Which solvable potential comes closest to the log-cosh potential?

In the continuum in three dimensions, H = −∇² + V(r) (ħ = 1, mass ½), with V(r) = 0.5 ln(cosh(r)). With n radial nodes, bound the levels (n = 0, ℓ = 3), (n = 0, ℓ = 4), (n = 3, ℓ = 0) and (n = 2, ℓ = 3) by pointwise comparison with solvable potentials. Errors, in brackets, are relative to the kinetic energy.

Bounds are rounded outwards (lower ones down, upper ones up); bounds on U − W may have an extra margin. Errors and the gap come from the printed numbers.

Let U be V plus the centrifugal term. If U − W ≥ c everywhere, min–max puts each level above c plus W's level, and U − W ≤ c puts it below. Each c is proved in interval arithmetic, for rounded parameters. Only some of the forms tried are listed. On each side the last is the best, leaving aside any that barely improves on a simpler one. Errors are measured from the middle of the node count's interval.

For n = 0, ℓ = 3, U = 0.5 ln(cosh(r)) + 12/r², and a validated node count gives 2.83596 < E < 2.83597, with a kinetic energy near 1.06.
- The Coulomb form, W = s(s − 1)/r² − b/r, has the level −b²/(2n + 2s)². With s = 4 and b = 8.02: W = 12/r² − 8.02/r and U − W ≥ 3.658, tightest at r ≈ 4.0. Adding −(8.02/8)² ≈ −1.005 gives E ≥ 2.65 (18%).
- The Pöschl–Teller form, W = α²s(s − 1)/sinh²(αr) − α²b(b + 1) sech²(αr), has the level −α²(b − s − 2n)² if b > s + 2n. With α = 0.13, s = 3.8 and b = 16.3: W = 0.179816/sinh²(0.13r) − 4.765631 sech²(0.13r) and U − W ≥ 5.47122, tightest at r ≈ 5.0. Adding −(0.13·12.5)² ≈ −2.64063 gives E ≥ 2.8305 (0.52%).
- From below, the search found no gain from moving s away from 4 in the Coulomb form.
- The oscillator form, W = s(s − 1)/r² + b²r², has the level b(4n + 2s + 1). With s = 4 and b = 0.24: W = 12/r² + 0.0576r² and U − W ≤ 0.7386, tightest at r ≈ 4.3. Adding 0.24·9 ≈ 2.1600 gives E ≤ 2.899 (5.9%).
- The trigonometric Rosen–Morse form, W = s(s − 1)α²/sin²(αr) − bα cot(αr), has the level −b²/(2n + 2s)² + α²(n + s)² inside a wall at π/α. With α = 0.24, s = 5.1 and b = 8.48: W = 1.204416/sin²(0.24r) − 2.0352 cot(0.24r) and U − W ≤ 2.03886, tightest at r ≈ 3.0 and 5.2. Adding 1.224² − (8.48/10.2)² ≈ 0.80700 gives E ≤ 2.8459 (0.94%).
- From above, the search found no gain from moving s away from 4 in the oscillator form.
The gap is 1.5%. This is how far the two best curves lie from U:
r | 2.2 | 3.1 | 4.2 | 5.4 | 6.7
probability inside r | 2% | 14% | 51% | 85% | 98%
Pöschl–Teller, below | 0.0244 | 0.0011 | 0.0020 | 0.0009 | 0.0322
trigonometric Rosen–Morse, above | 0.0556 | 0.0006 | 0.0049 | 0.0003 | 0.0499

For n = 0, ℓ = 4, U = 0.5 ln(cosh(r)) + 20/r², and a validated node count gives 3.30390 < E < 3.30391, with a kinetic energy near 1.22.
- Coulomb, with s = 5 and b = 10.7: W = 20/r² − 10.7/r and U − W ≥ 4.279, tightest at r ≈ 4.6. Adding −(10.7/10)² ≈ −1.145 gives E ≥ 3.13 (14%).
- Pöschl–Teller, with α = 0.11, s = 4.73 and b = 21: W = 0.21347909/sinh²(0.11r) − 5.5902 sech²(0.11r) and U − W ≥ 6.50234, tightest at r ≈ 3.6. Adding −(0.11·16.27)² ≈ −3.20303 gives E ≥ 3.2993 (0.38%).
- Oscillator, with s = 5 and b = 0.224: W = 20/r² + 0.050176r² and U − W ≤ 0.8991, tightest at r ≈ 5.0. Adding 0.224·11 ≈ 2.4640 gives E ≤ 3.364 (4.9%).
- Trigonometric Rosen–Morse, with α = 0.21, s = 6.29 and b = 11: W = 1.46738781/sin²(0.21r) − 2.31 cot(0.21r) and U − W ≤ 2.33228, tightest at r ≈ 5.9. Adding 1.3209² − (11/12.58)² ≈ 0.98019 gives E ≤ 3.3125 (0.70%).

For n = 3, ℓ = 0, U = 0.5 ln(cosh(r)), and a validated node count gives 3.9396 < E < 3.9397, with a kinetic energy near 1.42.
- Pöschl–Teller, with α = 0.13, s = 0.96 and b = 18: W = −0.00064896/sinh²(0.13r) − 5.7798 sech²(0.13r) and U − W ≥ 5.9223, tightest at r ≈ 0.76 and 7.4. Adding −(0.13·11.04)² ≈ −2.0598 gives E ≥ 3.862 (5.5%).
- Trigonometric Rosen–Morse, with α = 0.26, s = 2.33 and b = 5.59: W = 0.20948564/sin²(0.26r) − 1.4534 cot(0.26r) and U − W ≤ 2.583, tightest at r ≈ 1.2 and 7.6. Adding 1.3858² − (5.59/10.66)² ≈ 1.645 gives E ≤ 4.23 (20%).
- Oscillator, with s = 1 and b = 0.203: W = 0.041209r² and U − W ≤ 1.171, tightest at r ≈ 6.1. Adding 0.203·15 ≈ 3.045 gives E ≤ 4.22 (20%).

For n = 2, ℓ = 3, U = 0.5 ln(cosh(r)) + 12/r², and a validated node count gives 4.3821 < E < 4.3822, with a kinetic energy near 1.57.
- Coulomb, with s = 4 and b = 13.7: W = 12/r² − 13.7/r and U − W ≥ 4.887, tightest at r ≈ 5.2. Adding −(13.7/12)² ≈ −1.303 gives E ≥ 3.58 (51%).
- Pöschl–Teller, with α = 0.099, s = 3.76 and b = 25.6: W = 0.1017108576/sinh²(0.099r) − 6.67408896 sech²(0.099r) and U − W ≥ 7.4797, tightest at r ≈ 2.6 and 8.0. Adding −(0.099·17.84)² ≈ −3.1193 gives E ≥ 4.360 (1.4%).
- Oscillator, with s = 4 and b = 0.194: W = 12/r² + 0.037636r² and U − W ≤ 1.315, tightest at r ≈ 6.7. Adding 0.194·17 ≈ 3.298 gives E ≤ 4.62 (15%).
- Trigonometric Rosen–Morse, with α = 0.19, s = 5.64 and b = 12.7: W = 0.94472256/sin²(0.19r) − 2.413 cot(0.19r) and U − W ≤ 3.018, tightest at r ≈ 2.8 and 8.2. Adding 1.4516² − (12.7/15.28)² ≈ 1.4163 gives E ≤ 4.435 (3.4%).

By these comparisons, the step from (n = 0, ℓ = 4) up to (n = 3, ℓ = 0) is between 0.54 and 0.93, which proves their order.